A particle in a nonomino

· · A ·
· B C D
E F G H
I · · ·

A to I are unit squares. Bound the lowest eigenvalue λ of the continuum −∇² in the lettered region, with ψ = 0 on its walls. Where is the coarse lower bound's slack?

Bounds are rounded outwards (lower ones down, upper ones up). Gaps come from the printed bounds.

Enlarging the region lowers λ, so the enclosing 4×4 box gives λ ≥ π²(1/16 + 1/16) ≥ 1.233. Rounding it into a disc of the same area 9 also lowers it (Faber–Krahn), so λ ≥ 2.4048²π/9 ≥ 2.018. Along a wall-to-wall chord of length ℓ, the kinetic energy is at least π²/ℓ² per unit probability. Summed over the axis-parallel chords through a point, 1/ℓ² is 1/16 + 1/9 = 25/144 in G; 1/9 + 1/9 = 2/9 in C; 1/16 + 1/4 = 5/16 in E, F and H; 1/9 + 1/4 = 13/36 in B and D; 1/9 + 1 = 10/9 in A; 1/4 + 1 = 5/4 in I. So λ ≥ 25π²/144 ≥ 1.713.

The inscribed 3×2 rectangle BCDFGH gives λ ≤ 13π²/36 ≤ 3.565. A better trial state mixes the normalized ground states of three rectangles, each extended by zero: u₁ on BCDFGH (3×2, level 3.565), u₂ on EFGH (4×1, level 10.49) and u₃ on ACG (1×3, level 10.97). Where they overlap, (∫uᵢuⱼ, ∫∇uᵢ·∇uⱼ) is (0.534, 1.65) for u₁u₂; (0.580, 1.28) for u₁u₃; (0.207, 0.356) for u₂u₃. These are rounded to the safe side, and ψ = 20u₁ + u₂ + 2u₃ has ∫ψ² ≥ 473.588 and ∫|∇ψ|² ≤ 1650.194, so λ ≤ 3.485.

Hersch's method gives each shared edge its own number p, and adds p∫ψ² over that edge to the energy on one side and −p∫ψ² on the other, which changes nothing in total. Each square then separates into intervals with these Robin coefficients at their ends (∞ at walls), and λ is at least the lowest square's level. The table gives each interval's two coefficients and its ground state, with rounded constants and coordinates measured within the square, and adds up the exact levels, each rounded down.

square | x ends: ground state | y ends: ground state | level ≥
A | (∞, ∞): sin(πx) | (−2.64, ∞): sinh(2.61(1−y)) | 9.86 − 6.83 = 3.03
B | (∞, −0.73): sin(0.876x) | (−0.09, ∞): sin(1.51(1−y)) | 0.76 + 2.28 = 3.04
C | (0.73, 0.95): cos(1.21x − 0.54) | (0.17, 2.64): sin(1.26(1−y) + 0.45) | 1.46 + 1.58 = 3.04
D | (−0.95, ∞): sin(0.385(1−x)) | (0.23, ∞): sin(1.70(1−y)) | 0.14 + 2.90 = 3.04
E | (∞, −1.77): sinh(1.64x) | (2.64, ∞): sin(2.40(1−y)) | −2.70 + 5.77 = 3.07
F | (1.77, −0.42): sin(0.644x + 0.35) | (∞, 0.09): sin(1.63y) | 0.41 + 2.64 = 3.05
G | (0.42, 0.61): cos(0.970x − 0.41) | (∞, −0.17): sin(1.45y) | 0.94 + 2.11 = 3.05
H | (−0.61, ∞): sin(1.04(1−x)) | (∞, −0.23): sin(1.41y) | 1.08 + 1.98 = 3.06
I | (∞, ∞): sin(πx) | (∞, −2.64): sinh(2.61y) | 9.86 − 6.83 = 3.03

Hence λ ≥ 3.03, set by A and I. Subdividing tightens this. Each row below uses the optimal p on its grid for the lower bound, and Rayleigh–Ritz with piecewise biquadratic functions for the upper one. Graded parts grow as 1:3:5:… from both ends.

parts per side | numbers p | functions | lower | upper | gap/upper | time
1 | 10 | 21 | 3.05 | 3.28 | 7.0% | 4 ms
2 equal | 56 | 113 | 3.11 | 3.24 | 4.0% | 9 ms
4 equal | 256 | 513 | 3.167 | 3.228 | 1.9% | 20 ms
8 equal | 1088 | 2177 | 3.196 | 3.224 | 0.87% | 80 ms
8 graded | 1088 | 2177 | 3.208 | 3.221 | 0.40% | 90 ms
16 graded | 4480 | 8961 | 3.2167 | 3.2204 | 0.11% | 0.6 s

The certificate's 3.03 closes 84% of the gap between Faber–Krahn's 2.018 and the upper bound 3.2204.

With undivided squares, the best p makes all 9 levels equal, and their Lagrange multipliers act as probabilities. On the best trial state the 9 inequalities have a total slack of 3.2204 − 3.05 ≈ 0.17. The shares, uncertified, are:

square | multiplier | trial probability | slack
C | 35.8% | 34.9% | 53.6%
G | 23.1% | 26.2% | 0.4%
F | 11.9% | 10.4% | 22.7%
B | 11.0% | 10.4% | 7.6%
D | 8.5% | 9.0% | 4.6%
H | 7.0% | 7.8% | 0.4%
A | 1.7% | 1.0% | 4.9%
E | 0.9% | 0.3% | 5.5%
I | 0.1% | <0.1% | 0.3%